Thermal correlation of the spin-½ XY ferromagnet in a field on the branched chain at T = 4

The infinite branched chain has sites A, B and C in each cell (x). The bonds are A–B, A–C, A–C(−1) and their translates, where a bare letter means cell 0. Each site has Pauli matrices X, Y, Z, and H is the sum of −XᵢXⱼ − YᵢYⱼ over bonds and −Zᵢ over sites. Bound ⟨X₁X₂⟩, where spin 1 is on A and spin 2 is on B, in any equilibrium state at temperature T = 4 that has all of H's symmetries.

Bounds are rounded outwards (lower ones down, upper ones up), unless marked "about". Gaps come from the printed numbers.

In equilibrium no local operator a can lower the free energy, which gives the energy–entropy balance ⟨a†[H,a]⟩/T ≥ ⟨a†a⟩ ln(⟨a†a⟩/⟨aa†⟩). The right side is convex, and so at least its tangent (1 + t)⟨a†a⟩ − c⟨aa†⟩ whenever c ≥ eᵗ.

Number the nearby sites 3 = C, 4 = C(−1). Then [H, X₁] = 2iZ₁Y₂ + 2iZ₁Y₃ + 2iZ₁Y₄ − 2iY₁ and [H, Z₁] = 2iY₁X₂ − 2iX₁Y₂ + 2iY₁X₃ − 2iX₁Y₃ + 2iY₁X₄ − 2iX₁Y₄, and so on. Symmetry, with complex conjugation, reduces the averages needed below to m₁ = ⟨X₁X₂⟩, m₂ = ⟨Z₂⟩, m₃ = ⟨Z₁⟩, m₄ = ⟨Z₁X₂X₃⟩ and m₅ = ⟨X₁X₃⟩. Each inequality is scaled to whole numbers.

For a lower bound:
a = Z₂ has ⟨a†a⟩ = 1, ⟨aa†⟩ = 1 and ⟨a†[H,a]⟩ = 4m₁, and with t = 0, c = 1 gives m₁ ≥ 0.
So m₁ ≥ 0.

For an upper bound:
a = X₂ + iY₂ + X₁Z₂ + iY₁Z₂ has ⟨a†a⟩ = 4 + 4m₁ − 2m₂ − 2m₃, ⟨aa†⟩ = 4 − 4m₁ + 2m₂ + 2m₃ and ⟨a†[H,a]⟩ = 8m₄ + 8m₅, and with t = 1/2, c = 5/3 gives 2 − 38m₁ + 19m₂ + 19m₃ + 6m₄ + 6m₅ ≥ 0.
a = X₂ − iY₂ − X₁Z₂ + iY₁Z₂ has ⟨a†a⟩ = 4 + 4m₁ + 2m₂ + 2m₃, ⟨aa†⟩ = 4 − 4m₁ − 2m₂ − 2m₃ and ⟨a†[H,a]⟩ = 16 + 16m₁ + 8m₂ + 8m₃ − 8m₄ + 8m₅, and with t = 3/2, c = 9/2 gives 6 − 12m₁ − 6m₂ − 6m₃ − m₄ + m₅ ≥ 0.
Added with weights 5, 16, these make 106 − 382m₁ − m₂ − m₃ + 14m₄ + 46m₅ ≥ 0. As no m exceeds 1 in size, m₁ ≤ 84/191, about 0.440.

Imposing this for every a on k connected sites, at 12 equally spaced t up to ±1.375, with stationarity and positive density matrices on k + 1 sites, is a semidefinite program. Gaps are relative to a 14-site cluster's uncertified 0.22.
k | shapes of k sites | unknown averages | m₁ ≥ | m₁ ≤ | gap | time
1 | 3 | 7 | −0.008 | 1.000 | 458% | 0.3 s
2 | 2 | 23 | 0.160 | 0.291 | 60% | 0.2 s
3 | 3 | 76 | 0.176 | 0.268 | 42% | 3 s

At k = 3, the range is [−1.000, 1.000] without the balance inequalities, [0.165, 0.490] with only the negative t, [0.138, 0.268] with only the positive t, and [0.172, 0.270] with four t up to ±1.125. Leaving out stationarity gives [0.173, 0.269]. At other temperatures, with the t spaced to suit, it is [0.058, 0.066] at T = 16, [0.108, 0.134] at T = 8, [0.228, 0.471] at T = 2 and [0.230, 0.653] at T = 1.